Which occupied and virtual blocks of T1 and T2 matter: 6 electrons in 6 orbitals of thiazole with its C2–H7 bond stretched to 1.45 Å

Thiazole (C₃H₃NS, SMILES c1cscn1, with its heavy atoms numbered from the left), with its C2–H7 bond stretched from 1.07 to 1.45 Å. Bond lengths in Å: C1–C2 1.36; C2–S 1.72. We keep 6 electrons in 6 delocalized RHF/6-31G orbitals, named by their main parts, and freeze the other 38. Filled in the mean field: 1 = σ(C2–S) + σ(C2–H7), 2 = σ(C2–S) − σ(C2–H7), 3 = π(C1–C2). Empty: 4 = π*(C1–C2), 5 = σ*(C2–S) + σ*(C2–H7), 6 = σ*(C2–S) − σ*(C2–H7).

H = Σ h_pq E_pq + ½ Σ (pq|rs)(E_pq E_rs − δ_qr E_ps), where E_pq = a_p†a_q + b_p†b_q, and a and b annihilate up and down electrons. Our bounds are for this finite model, defined by these rounded integrals, with h_pq = h_qp, (pq|rs) = (qp|rs) = (rs|pq) and all others zero. Repulsion integrals under 12 were replaced by their mean field. All energies are in millihartree.
h11 = −2874, h22 = −2490, h33 = −2198, h44 = −1894, h55 = −2008, h66 = −1981, h12 = 15, h15 = −291, h16 = −252, h25 = 258, h26 = −258, h34 = 339, h56 = 15
(11|11) = 597, (11|22) = 402, (11|33) = 356, (11|44) = 369, (11|55) = 433, (11|66) = 485, (22|22) = 519, (22|33) = 336, (22|44) = 341, (22|55) = 487, (22|66) = 419, (33|33) = 434, (33|44) = 437, (33|55) = 321, (33|66) = 361, (44|44) = 460, (44|55) = 334, (44|66) = 372, (55|55) = 511, (55|66) = 422, (66|66) = 487
(12|12) = 59, (13|13) = 22, (14|14) = 23, (15|15) = 72, (16|16) = 73, (23|23) = 12, (24|24) = 14, (25|25) = 110, (26|26) = 72, (34|34) = 124, (35|35) = 14, (45|45) = 21, (56|56) = 78
(11|12) = 44, (11|15) = 64, (11|16) = 42, (11|25) = −87, (11|26) = 35, (11|34) = −100, (11|56) = 65, (22|12) = −60, (22|15) = 53, (22|16) = 51, (22|26) = 36, (22|34) = −86, (22|56) = −75, (33|15) = 56, (33|16) = 54, (33|25) = −56, (33|26) = 69, (44|15) = 62, (44|16) = 54, (44|25) = −63, (44|26) = 69, (55|12) = −52, (55|15) = 66, (55|16) = 53, (55|26) = 12, (55|34) = −95, (55|56) = −54, (66|12) = 22, (66|15) = 49, (66|16) = 52, (66|25) = −60, (66|26) = 63, (66|34) = −89, (66|56) = 13
(12|15) = −27, (12|16) = −14, (12|25) = −22, (12|56) = 49, (13|14) = −21, (13|35) = 14, (13|45) = −18, (14|35) = −15, (14|45) = 19, (15|16) = 50, (15|25) = −41, (15|26) = 42, (15|34) = −38, (16|26) = 36, (16|34) = −26, (16|56) = −19, (23|24) = −12, (24|45) = −13, (25|26) = −56, (25|34) = 26, (25|56) = −52, (26|34) = −24, (35|45) = −16

We want the energy E of the lowest singlet to within 1.5, using only some blocks of the three-index conditions. A block takes each factor from one class of the mean field's orbitals: occupied (o), {1,2,3}; virtual (v), {4,5,6}. The variational 2-RDM (two-electron reduced density matrix) lower bound, or bootstrap, is a semidefinite program. Its unknowns are the one- and two-body moments (expectation values), and it minimizes ⟨H⟩ under conditions that the true state meets. The moments that it finds, the minimizer, need not be those of any state. They can be taken real, and averaged over spin rotations and the changes of orbitals' signs that leave H unchanged. We start with the sum rules ⟨N⟩ = 6, ⟨E_pq N⟩ = 6⟨E_pq⟩ and ⟨S²⟩ = 0, and with ⟨O†O⟩ ≥ 0 for every O that removes two electrons (the P condition), adds two (Q) or moves one (G). At each step we try further conditions, shortlist them, and from that list keep the cheapest that meets the target, or else the cheapest that gains at least half as much as the best. A new block can be a matrix of its own, or share one with other blocks, which adds the entries between them. If it joins the last matrix that we kept, we count only the rise in cost.

For orbital 1, say, α1 = a1†a1, β1 = b1†b1, α1′ = 1 − α1, n1 = E11, m1 = 2 − n1, S1 is its spin, and z1 and d1 project on zero and double occupation. A configuration lists the number of electrons in each orbital. The upper bound comes from a truncated configuration-interaction (CI) trial state, here multireference CISD (up to two electrons moved from 222000 or 220200), at −9449.13. Its main configurations, with their weights rounded down, are 222000 94.2%, 220200 2.5%, 202020 1.0%, 202011 0.48%, 202002 0.24%, 112011 0.19%. We build several such states with the help of full CI, which is affordable here, and pick one with a small error. Full CI also guides the search, by showing how much is left to gain. Numbers are computed in floating point unless they are called proved. Proved bounds are rounded outwards. Unproved energies and gains can be off by 1 in their last digit, as we round them so that they add up. Working uses the printed numbers, an expectation value given without working uses the unrounded moments, and a 0 may be a small number rounded.

Step 1. P, Q and G give −9454.68, which leaves a gap of 5.55. We show a few of the moments, rounded, in units of 10⁻⁴. We mostly pick ones that differ a lot from the trial state's, or that a test below depends on.
moment | meaning | trial state | minimizer
d4 | π*(C1–C2) doubly occupied | 265 | 298
m1n4 | holes in orbital 1 times electrons in π*(C1–C2) | 40 | 178
m3n4 | holes in π(C1–C2) times electrons in π*(C1–C2) | 1092 | 1202
n4n5 | electrons in π*(C1–C2) times electrons in orbital 5 | 52 | 220
E62² | a pair from orbital 2 to orbital 6 | −986 | −1265
E31E54 | electrons from orbital 1 to π(C1–C2) and from π*(C1–C2) to orbital 5 | 198 | 330
E41E53 | electrons from orbital 1 to π*(C1–C2) and from π(C1–C2) to orbital 5 | 214 | 821
Against the trial state, the minimizer changes the terms of H that move no electrons by +8.1. Among the others, it saves most on moving two electrons from orbital 1 and π(C1–C2) to π*(C1–C2) and orbital 5 (−2.5), then a pair from orbital 2 to orbital 6 (−2.0), then two electrons from orbital 1 to orbitals 5 and 6 (−1.7).
With K = n4 + n5 + n6 electrons excited, ⟨K(K − 1)⟩/⟨K⟩ would be 1 for double excitations alone. It is 1.06 in the trial state and 1.63 in the minimizer, whose excitations come in larger bunches.

To find the numbered tests, we scan thousands of simple three-index inequalities at the minimizer, and pick a few that it breaks, favouring short ones with a large estimated gain.

Erdahl's T2 condition is ⟨O†O + OO†⟩ ≥ 0 for any sum O of products of a creator followed by two annihilators. The three-body terms cancel.
(1) This tests the amplitude for moving two electrons from orbital 1 and π*(C1–C2) to π(C1–C2) and orbital 5 with the T2 operators u = b4†a3a4, v = b1†a1a3 and w = b5†a1a4, writing (u,v) for ⟨u†v + vu†⟩.
(u,u) = ⟨α3α4β4′ + α3′α4′β4⟩ = ⟨½ n4 − d4 + ⅔ S3·S4⟩ = ½(613) − 298 + ⅔(−12) = 0.5
(v,v) = ⟨α1β1′α3 + α1′β1α3′⟩ = ⟨½ m1 − z1 + ⅔ S1·S3⟩ = ½(229) − 78 + ⅔(−28) ≈ 17.8
(w,w) = ⟨α1α4β5′ + α1′α4′β5⟩ = ⟨½ n4 − ¼ m1n4 + ¼ m1n5 − ¼ n4n5 + ⅓ S1·S4 + ⅓ S1·S5 + ⅓ S4·S5⟩ = ½(613) − ¼(178) + ¼(312) − ¼(220) + ⅓(4) + ⅓(0) + ⅓(−17) ≈ 281
(u,v) = ⟨a1†b4†b1a4⟩ = ⟨−⅔ S1·S4⟩ = −⅔(4) ≈ −2.7
(u,w) = ⟨−a3†b5†b4a1⟩ = ⟨−⅓ E31E54 − ⅙ E51E34⟩ = −⅓(330) − ⅙(−209) ≈ −75
(v,w) = ⟨−a3†b5†b1a4⟩ = ⟨−⅙ E31E54 − ⅓ E51E34⟩ = −⅙(330) − ⅓(−209) ≈ 14.7
For O = 4u − v + w, (O,O) = 16(0.5) + 17.8 + 281 − 8(−2.7) + 8(−75) − 2(14.7) = −301, which is impossible. The trial state gives 106.

T1 is like T2, but for products of three annihilators.
(2) This tests a diagonal element of T1 on orbital 1, π(C1–C2) and π*(C1–C2), with u = a1a3a4.
(u,u) = ⟨α1α3α4 + α1′α3′α4′⟩ = ⟨½ n4 + ¼ m1m3 − ¼ m1n4 − ¼ m3n4 + ⅓ S1·S3 + ⅓ S1·S4 + ⅓ S3·S4⟩ = ½(613) + ¼(146) − ¼(178) − ¼(1202) + ⅓(−28) + ⅓(4) + ⅓(−12) = −14, which is impossible. The trial state gives 0.5.

A condition's cost is its number of Lagrange multipliers: one for an equation or inequality, and r(r + 1)/2 for each spin block with r rows, which makes 2034 for P, Q and G. Its least eigenvalue is that of its matrix at the current minimizer, in the moments' units, with a row for each distinct product of operators. Its gain is the rise in the bound when we add it and solve again.
condition | cost | least eigenvalue | gain
T1 on ooo | 37 | 9448 | 0.00
T1 on oov | 423 | −42 | 1.79
T1 on ovv | 423 | −38 | 2.04
T1 on vvv | 37 | 9448 | 0.00
T2 on o†oo | 423 | −22 | 0.10
T2 on o†ov | 1863 | −51 | 2.00
T2 on o†vv | 423 | 9429 | 0.00
T2 on v†oo | 423 | 9419 | 0.00
T2 on v†ov | 1863 | −45 | 2.12
T2 on v†vv | 423 | −7.6 | 0.01
We keep T1 on ovv, and the gap falls to 3.51.

Step 2.
moment | meaning | trial state | minimizer
m2n4 | holes in orbital 2 times electrons in π*(C1–C2) | 42 | 149
m3n4 | holes in π(C1–C2) times electrons in π*(C1–C2) | 1092 | 1165
m3n5 | holes in π(C1–C2) times electrons in orbital 5 | 55 | 168
n4n5 | electrons in π*(C1–C2) times electrons in orbital 5 | 52 | 157
E41E53 | electrons from orbital 1 to π*(C1–C2) and from π(C1–C2) to orbital 5 | 214 | 472
⟨K(K − 1)⟩/⟨K⟩ is 1.48, against 1.06 in the trial state.

(3) This tests the amplitude for moving two electrons from π(C1–C2) and π*(C1–C2) to orbital 5 with the T2 operators u = b5†a3a4, v = b4†a4a5 and w = b5†a5a6.
(u,u) = ⟨α3α4β5′ + α3′α4′β5⟩ = ⟨½ n4 − ¼ m3n4 + ¼ m3n5 − ¼ n4n5 + ⅓ S3·S4 + ⅓ S3·S5 + ⅓ S4·S5⟩ = ½(606) − ¼(1165) + ¼(168) − ¼(157) + ⅓(−21) + ⅓(10) + ⅓(−21) ≈ 3.8
(v,v) = ⟨α4β4′α5 + α4′β4α5′⟩ = ⟨½ n4 − d4 + ⅔ S4·S5⟩ = ½(606) − 279 + ⅔(−21) = 10
(w,w) = ⟨α5β5′α6 + α5′β5α6′⟩ = ⟨½ n5 − d5 + ⅔ S5·S6⟩ = ½(456) − 168 + ⅔(−59) ≈ 20.7
(u,v) = ⟨a5†b5†b4a3⟩ = ⟨½ E53E54⟩ = ½(30) = 15
(u,w) = ⟨a5†a6†a4a3⟩ = ⟨⅙ E53E64 − ⅙ E63E54⟩ = ⅙(−16) − ⅙(41) = −9.5
(v,w) = ⟨a6†b4†b5a4⟩ = ⟨⅙ E65n4 + ⅓ E45E64⟩ = ⅙(20) + ⅓(2) = 4
For O = 3u − 2v + w, (O,O) = 9(3.8) + 4(10) + 20.7 − 12(15) + 6(−9.5) − 4(4) ≈ −158, which is impossible. The trial state gives 71.

(4) This tests the amplitude for moving an electron from π(C1–C2) to π*(C1–C2) with the T1 operators u = a3a4b4, v = a3b3a4 and w = a3a5b5.
(u,u) = ⟨α3α4β4 + α3′α4′β4′⟩ = ⟨½ m3 + d4 − ½ m3n4⟩ = 4
(v,v) = ⟨α3β3α4 + α3′β3′α4′⟩ = ⟨½ n4 + z3 − ½ m3n4⟩ = 6
(w,w) = ⟨α3α5β5 + α3′α5′β5′⟩ = ⟨½ m3 + d5 − ½ m3n5⟩ = 391
(u,v) = ⟨b4†b3α3′ − b4†b3α4⟩ = ⟨−½ E43n4 + ½ E43m3⟩ = 7
(u,w) = ⟨a5†b5†b4a4⟩ = ⟨½ E54²⟩ = 29
(v,w) = ⟨−a5†b5†b3a4⟩ = ⟨−½ E53E54⟩ = −15
For O = 11u − 8v − w, (O,O) = 121(4) + 64(6) + 391 − 176(7) − 22(29) + 16(−15) = −851, which is impossible. The trial state gives 275.

From here on we list a block on its own only if its least eigenvalue is negative, and among the six lowest for single blocks. We try only a few shared matrices: up to five that add a block to the last matrix that we kept and, from step 3, up to two that pair new blocks of the other type, T1 or T2. Where there are more to choose from, we compare their least eigenvalues, and favour low ones. We solve with 12 conditions, and list 7.
condition | cost | least eigenvalue | gain
T1 on oov | 423 | −9.4 | 0.24
T2 on o†oo | 423 | −0.99 | 0.00
T2 on o†ov | 1863 | −14 | 0.46
T2 on v†ov | 1863 | −10 | 0.36
T1 on ovv and ooo in one matrix | 262 | −17 | 0.68
T1 on ovv and oov in one matrix | 1233 | −35 | 0.98
T1 on ovv and vvv in one matrix | 262 | −2.5 | 0.06
The last addition has cut the gain of T1 on oov from 1.79 to 0.24. We keep T1 on ovv and ooo in one matrix, and the gap falls to 2.83.

Step 3.
moment | meaning | trial state | minimizer
m2m3 | holes in orbital 2 times holes in π(C1–C2) | 40 | 114
m3n5 | holes in π(C1–C2) times electrons in orbital 5 | 55 | 145
n4n5 | electrons in π*(C1–C2) times electrons in orbital 5 | 52 | 120
E51E43 | electrons from orbital 1 to orbital 5 and from π(C1–C2) to π*(C1–C2) | 616 | 750
E53E54 | electrons from π(C1–C2) to orbital 5 and from π*(C1–C2) to orbital 5 | 0 | 30
⟨K(K − 1)⟩/⟨K⟩ is 1.29, against 1.06 in the trial state.

(5) This tests the amplitude for moving two electrons from π(C1–C2) and π*(C1–C2) to orbital 5 with the T2 operators u = b4†a4a5, v = b5†a3a4 and w = b3†a1a4.
(u,u) = ⟨α4β4′α5 + α4′β4α5′⟩ = ⟨½ n4 − d4 + ⅔ S4·S5⟩ = ½(596) − 271 + ⅔(−20) ≈ 13.7
(v,v) = ⟨α3α4β5′ + α3′α4′β5⟩ = ⟨½ n4 − ¼ m3n4 + ¼ m3n5 − ¼ n4n5 + ⅓ S3·S4 + ⅓ S3·S5 + ⅓ S4·S5⟩ = ½(596) − ¼(1136) + ¼(145) − ¼(120) + ⅓(−23) + ⅓(8) + ⅓(−20) ≈ 8.6
(w,w) = ⟨α1β3′α4 + α1′β3α4′⟩ = ⟨½ m1 − ¼ m1m3 − ¼ m1n4 + ¼ m3n4 + ⅓ S1·S3 + ⅓ S1·S4 + ⅓ S3·S4⟩ = ½(196) − ¼(77) − ¼(66) + ¼(1136) + ⅓(−14) + ⅓(6) + ⅓(−23) ≈ 336
(u,v) = ⟨a5†b5†b4a3⟩ = ⟨½ E53E54⟩ = ½(30) = 15
(u,w) = ⟨a5†b3†b4a1⟩ = ⟨⅙ E31E54 + ⅓ E51E34⟩ = ⅙(250) + ⅓(−216) ≈ −30
(v,w) = ⟨−a1†b5†b3a3⟩ = ⟨−½ E13E53⟩ = −½(−25) = 12.5
For O = 7u − 7v + w, (O,O) = 49(13.7) + 49(8.6) + 336 − 98(15) + 14(−30) − 14(12.5) ≈ −636, which is impossible. The trial state gives 570.

(6) This tests the amplitude for moving two electrons from orbital 1 and π*(C1–C2) to π(C1–C2) and orbital 5 with the T1 operators u = a3a4b5, v = a2a3b4 and w = a1a4b4.
(u,u) = ⟨α3α4β5 + α3′α4′β5′⟩ = ⟨½ m3 − ¼ m3n4 − ¼ m3n5 + ¼ n4n5 + ⅓ S3·S4 − ⅓ S3·S5 − ⅓ S4·S5⟩ = 9
(v,v) = ⟨α2α3β4 + α2′α3′β4′⟩ = ⟨½ n4 + ¼ m2m3 − ¼ m2n4 − ¼ m3n4 + ⅓ S2·S3 − ⅓ S2·S4 − ⅓ S3·S4⟩ = 20
(w,w) = ⟨α1α4β4 + α1′α4′β4′⟩ = ⟨½ m1 + d4 − ½ m1n4⟩ = 336
(u,v) = ⟨−a4†b5†b4a2⟩ = ⟨−⅙ E52n4 − ⅓ E42E54⟩ = −15
(u,w) = ⟨a3†b5†b4a1⟩ = ⟨⅓ E31E54 + ⅙ E51E34⟩ = 47
(v,w) = ⟨a1†a4†a3a2⟩ = ⟨⅙ E12E43 − ⅙ E42E13⟩ = −1
For O = 6u + 3v − w, (O,O) = 36(9) + 9(20) + 336 + 36(−15) − 12(47) − 6(−1) = −258, which is impossible. The trial state gives 268.

We solve with 12 conditions, and list 7.
condition | cost | least eigenvalue | gain
T1 on oov | 423 | −7.1 | 0.10
T2 on o†ov | 1863 | −7.0 | 0.16
T2 on v†ov | 1863 | −7.9 | 0.21
T1 on ovv, ooo and oov in one matrix | 1458 | −31 | 0.89
T1 on ovv, ooo and vvv in one matrix | 327 | −1.7 | 0.05
T2 on o†ov and v†ov in one matrix | 7371 | −25 | 0.90
T2 on v†ov and v†vv in one matrix | 3987 | −20 | 0.44
We keep T1 on ovv, ooo and oov in one matrix, and the gap falls to 1.94.

Step 4.
moment | meaning | trial state | minimizer
m2 | holes in orbital 2 | 434 | 474
m3n5 | holes in π(C1–C2) times electrons in orbital 5 | 55 | 111
n4n5 | electrons in π*(C1–C2) times electrons in orbital 5 | 52 | 101
E52² | a pair from orbital 2 to orbital 5 | −2055 | −2136
E51E43 | electrons from orbital 1 to orbital 5 and from π(C1–C2) to π*(C1–C2) | 616 | 733
Against the trial state, the minimizer changes the terms of H that move no electrons by +3.83. Among the others, it saves most on moving two electrons from orbital 1 and π(C1–C2) to π*(C1–C2) and orbital 5 (−1.06), then a pair from orbital 2 to orbital 5 (−0.89), then a pair from orbital 2 to orbital 6 (−0.81).

We solve with 10 conditions, and list 5.
condition | cost | least eigenvalue | gain
T2 on o†ov | 1863 | −5.3 | 0.07
T2 on v†ov | 1863 | −5.0 | 0.13
T1 on ovv, ooo, oov and vvv in one matrix | 552 | −5.4 | 0.15
T2 on o†ov and v†oo in one matrix | 3987 | −7.2 | 0.18
T2 on o†ov and v†vv in one matrix | 3987 | −6.5 | 0.22
We keep T1 on ovv, ooo, oov and vvv in one matrix, and the gap falls to 1.79.

Step 5.
moment | meaning | trial state | minimizer
m2 | holes in orbital 2 | 434 | 470
m3n5 | holes in π(C1–C2) times electrons in orbital 5 | 55 | 103
n4n5 | electrons in π*(C1–C2) times electrons in orbital 5 | 52 | 97
E52² | a pair from orbital 2 to orbital 5 | −2055 | −2126
E51E43 | electrons from orbital 1 to orbital 5 and from π(C1–C2) to π*(C1–C2) | 616 | 757

We solve with 8 conditions, and list 4.
condition | cost | least eigenvalue | gain
T2 on o†ov | 1863 | −5.1 | 0.09
T2 on v†ov | 1863 | −5.6 | 0.13
T2 on o†vv and v†ov in one matrix | 3987 | −6.6 | 0.18
T2 on o†ov and v†oo in one matrix | 3987 | −6.5 | 0.15
We keep T2 on v†ov, and the gap falls to 1.66.

Step 6.
moment | meaning | trial state | minimizer
m2 | holes in orbital 2 | 434 | 470
n5 | electrons in orbital 5 | 411 | 443
m3n5 | holes in π(C1–C2) times electrons in orbital 5 | 55 | 85
E52² | a pair from orbital 2 to orbital 5 | −2055 | −2126
E51E43 | electrons from orbital 1 to orbital 5 and from π(C1–C2) to π*(C1–C2) | 616 | 726

We solve with 10 conditions, and list 6.
condition | cost | least eigenvalue | gain
T2 on o†ov | 1863 | −0.42 | 0.00
T2 on v†ov and o†oo in one matrix | 2124 | −1.5 | 0.08
T2 on v†ov and o†ov in one matrix | 5508 | −3.7 | 0.14
T2 on v†ov and o†vv in one matrix | 2124 | −1.5 | 0.05
T2 on v†ov and v†oo in one matrix | 2124 | −1.5 | 0.05
T2 on v†ov and v†vv in one matrix | 2124 | −1.9 | 0.07
We keep T2 on v†ov and o†oo in one matrix, and the gap falls to 1.58.

Step 7.
moment | meaning | trial state | minimizer
m2 | holes in orbital 2 | 434 | 468
n5 | electrons in orbital 5 | 411 | 444
n6 | electrons in orbital 6 | 197 | 215
E52² | a pair from orbital 2 to orbital 5 | −2055 | −2123
E51E43 | electrons from orbital 1 to orbital 5 and from π(C1–C2) to π*(C1–C2) | 616 | 717
Against the trial state, the minimizer changes the terms of H that move no electrons by +3.55. Among the others, it saves most on moving two electrons from orbital 1 and π(C1–C2) to π*(C1–C2) and orbital 5 (−0.83), then a pair from orbital 2 to orbital 5 (−0.75), then a pair from orbital 2 to orbital 6 (−0.48).

We solve with 8 conditions, and list 4.
condition | cost | least eigenvalue | gain
T2 on v†ov, o†oo and o†ov in one matrix | 7209 | −4.2 | 0.14
T2 on v†ov, o†oo and o†vv in one matrix | 2934 | −4.5 | 0.23
T2 on v†ov, o†oo and v†oo in one matrix | 2934 | −1.5 | 0.04
T2 on v†ov, o†oo and v†vv in one matrix | 2934 | −2.0 | 0.07
We keep T2 on v†ov, o†oo and o†vv in one matrix, and the gap falls to 1.35.

T2′ extends T2 by letting each of its two squares add its own single annihilators, on any of the same orbitals, to O.
These seven additions cost 9616, and meet the target. Leaving out each matrix in turn would lose 0.57 and 0.44. For comparison, P, Q and G would leave 1.79 with all of T1 at a cost of 2695, or 0.86 with all of T2′ at a cost of 30201.

For the conditions that we kept, the Lagrange multipliers write H as a constant plus terms with nonnegative expectation values (a sum-of-squares certificate, too long to print). Rounding them and the trial state, checking in exact arithmetic and rounding the result outwards proves −9450.48 ≤ E ≤ −9449.12.
Evaluating the certificate in the trial state shows where the remaining gap is, rounded so as to add up: 0.08 in P, 0.08 in Q, 0.73 in G, 0.17 in T1 on ovv, ooo, oov and vvv in one matrix and 0.29 in T2 on v†ov, o†oo and o†vv in one matrix. Full CI gives −9449.89, so 0.76 of the gap is the trial state's own error.